Weighted cluster bounds for the Hubbard model with correlated hopping on the dimerized chain at n = 7/4

Spin-½ electrons move on an infinite one-dimensional lattice with sites A and B in each cell. Each cell's bonds, with the far end's cell offset in brackets, are of two types:
  α (strong): A–B, with t = 1, κ = 0.4
  β (weak): B–A(1), with t = 0.3, κ = 0.12
Each site has two bonds.

  H = Σ_bonds [−t T_ij + κ(X_ij + X_ji)] + Σ_sites U d_i,

with T_ij = Σ_σ (c†_iσ c_jσ + h.c.), n_i = n_i↑ + n_i↓, d_i = n_i↑ n_i↓ and X_ij = Σ_σ (c†_iσ c_jσ + h.c.) n_i,−σ. Here U = 3. There are n = 7/4 electrons per site, or 7/2 per cell, and e is the ground-state energy per site. How well do clusters of 2 to 8 sites bound e from below?

Bounds are rounded outwards (lower ones down, upper ones up), and levels are rounded down unless marked “about”; a tiny safety margin can shift even round values. Unless stated otherwise, gaps and percentages come from the printed numbers.

Single bonds. Sharing each site's terms equally among its bonds writes H − μ Σ n_i, with μ = 3.7, as a sum of two-site operators h.
  α, 1 per cell: h = −T_12 + 0.4(X_12 + X_21) + 1.5(d_1 + d_2) − 1.85(n_1 + n_2). Its covalent and even ionic singlets form [[−3.7, −1.2], [−1.2, −2.2]]. With N = 0 to 4 electrons the lowest levels are 0, −2.85, −2.95 − 0.15√89 ≥ −4.3651, −4.25 and −4.4.
  β, 1 per cell: h = −0.3 T_12 + 0.12(X_12 + X_21) + 1.5(d_1 + d_2) − 1.85(n_1 + n_2). Its covalent and even ionic singlets form [[−3.7, −0.36], [−0.36, −2.2]]. The levels are 0, −2.15, −2.95 − 0.03√769 ≥ −3.7820, −4.11 and −4.4.
A cell has ⟨Σ n_i⟩ = 3.5, so e ≥ [−4.4 − 4.4 + 3.7 × 3.5]/2 = 2.0750.

Upper bounds come from trial states. Uncorrelated sites, filled at random so as to minimize just the on-site terms, have energy 2.25. A Hartree–Fock state (local spins up to 0.12, a net spin of 0.12 per site) gives e ≤ 2.18949. Matrix-product states of bond dimension 16, 40 and 100 give e ≤ 2.18170, 2.18166 and 2.18165. A gap is the distance from a lower bound to 2.18165, relative to the energy 2.25 − 2.18165 = 0.06835 gained over the uncorrelated sites.

Anderson's clusters. Averaging a ground state over the lattice's symmetries keeps its energy and gives equivalent terms equal means. All sites are equivalent. So if a cluster operator h has the same total coefficient, for each type of term, as one cell of H − μ Σ n_i, then 2e − 3.5μ = ⟨h⟩, which is at least the lowest level λ of h over all sectors of particle number and Sᶻ. Each bound has its own best μ, and a cluster's means refer to a mixture of the lowest states of h with the right density. The table gives the lower bound on e when each total is shared equally, and when the shares are optimized. Sites are named by position, so B1 is site B of cell 1.
row | sites | bonds | largest sector | equal weights | optimized | gap | seconds
(a) | A0 B0 A1 | 1α 1β | 9 | 2.14010 | 2.17522 | 9.4% | <0.1
(b) | A0 B0 A1 B1 | 2α 1β | 36 | 2.17316 | 2.17741 | 6.2% | <0.1
(c) | A0 B0 A1 B1 A2 | 2α 2β | 100 | 2.16089 | 2.17896 | 3.9% | 0.2
(d) | A0 B0 A1 B1 A2 B2 | 3α 2β | 400 | 2.17549 | 2.17959 | 3.0% | 0.3
(e) | A0 B0 A1 B1 A2 B2 A3 | 3α 3β | 1225 | 2.16716 | 2.18015 | 2.2% | 2
(f) | A0 B0 A1 B1 A2 B2 A3 B3 | 4α 3β | 4900 | 2.17673 | 2.18043 | 1.8% | 8
With equal weights (c) and (e) each lose to some smaller cluster. Optimized, (b) with 4 sites beats every equal-weight row.

Number the sites as listed, from 1. Row (a) has bonds α 12, β 23. Its optimized weights, at μ = 3.299, round to
  h = −T_12 − 0.3 T_23 + 0.386 X_12 + 0.414 X_21 − 0.113 X_23 + 0.353 X_32 + 2.234 d_1 + 1.931 d_2 + 1.835 d_3 − 2.474 n_1 − 2.268 n_2 − 1.856 n_3.
With 0, 1, 2, … electrons the lowest levels are about 0.00, −3.40, −5.59, −7.196, −7.196, −7.196, −7.196. The proved minimum gives e ≥ [−7.19614 + 3.299 × 3.5]/2 = 2.17518. A separate certificate, not shown, has less rounded coefficients, and its own minimum over all particle numbers gives 2.17522.

Row (b) has bonds α 12 34, β 23. Its optimized weights, at μ = 3.29, round to
  h = −(T_12 + T_34)/2 − 0.3 T_23 + 0.5(X_12 + X_43)/2 + 0.3(X_21 + X_34)/2 + 0.24(X_23 + X_32)/2 + 3.04(d_1 + d_4)/2 + 2.96(d_2 + d_3)/2 − 3.23(n_1 + n_4)/2 − 3.35(n_2 + n_3)/2.
The levels are about 0.00, −2.33, −4.37, −5.83, −7.04, −7.117, −7.160, −7.147, −7.160. The proved minimum gives e ≥ [−7.16034 + 3.29 × 3.5]/2 = 2.17733. A separate certificate with less rounded coefficients gives 2.17741.

Row (c) has bonds α 12 34, β 23 45. Its optimized weights, at μ = 3.284, round to
  h = −0.485 T_12 − 0.515 T_34 − 0.241 T_23 − 0.059 T_45 + 0.336 X_12 + 0.047 X_21 + 0.175 X_34 + 0.242 X_43 + 0.184 X_23 + 0.022 X_32 − 0.073 X_45 + 0.107 X_54 + 1.925 d_1 + 1.191 d_2 + 1.201 d_3 + 1.225 d_4 + 0.458 d_5 − 2.027 n_1 − 1.354 n_2 − 1.367 n_3 − 1.352 n_4 − 0.468 n_5.
The levels are about 0.00, −2.30, −4.21, −5.56, −6.60, −7.08, −7.128, −7.136, −7.136, −7.136, −7.136. The proved minimum gives e ≥ [−7.13627 + 3.284 × 3.5]/2 ≥ 2.17886. A separate certificate with less rounded coefficients gives 2.17896.

Row (d) has bonds α 12 34 56, β 23 45. In its certificate, at μ = 3.282, h is the sum over rows of the coefficient times the average of the operators.
operators | equal share | mean at equal shares (uncertified) | optimized coefficient, rounded
T_ij on α bonds, total −1:
  T_12, T_56 | 2/3 | 0.27 | −0.423
  T_34 | 1/3 | 0.72 | −0.577
d_i, total 6:
  d_1, d_6 | 1/3 | 0.89 | 1.477
  d_2, d_5 | 1/3 | 0.80 | 2.04
  d_3, d_4 | 1/3 | 0.58 | 2.483
X_ij on α bonds, total 0.8:
  X_12, X_65 | 1/3 | 0.24 | 0.241
  X_21, X_56 | 1/3 | 0.22 | 0.089
  X_34, X_43 | 1/3 | 0.54 | 0.47
X_ij on β bonds, total 0.24:
  X_23, X_54 | 1/2 | 0.48 | 0.37
  X_32, X_45 | 1/2 | 0.43 | −0.13
n_i, total −6.564:
  n_1, n_6 | 1/3 | 1.89 | −1.56
  n_2, n_5 | 1/3 | 1.79 | −2.205
  n_3, n_4 | 1/3 | 1.56 | −2.799
The terms that leave no choice add −0.3(T_23 + T_45)/2.
The levels are about 0.00, −2.00, −3.37, −4.57, −5.57, −6.33, −7.08, −7.097, −7.127, −7.125, −7.128, −7.123, −7.128. The proved minimum gives e ≥ [−7.12801 + 3.282 × 3.5]/2 ≥ 2.17949. A separate certificate with less rounded coefficients gives 2.17959. Equal weights let ⟨T_34⟩ exceed ⟨T_12⟩ by 0.45, and the optimum brings both to about 0.43.

Reweighting (d) gains 0.00410, or 67% of its gap at equal weights. By the unrounded bounds of separate runs, reweighting only n_i gives 86% of that gain, only d_i gives 84%, only X_ij gives 83% and only T_ij gives 69%. Reweighting all but n_i gives over 99%, all but d_i gives over 99%, all but X_ij gives 98% and all but T_ij gives 98%.

Result: 2.18043 ≤ e ≤ 2.18165, a gap of 1.8%. The lower bound comes from row (f), by a separate certificate that is not shown. The best mean-field energy found, 2.18949, is too high by 0.00784 to 0.00906.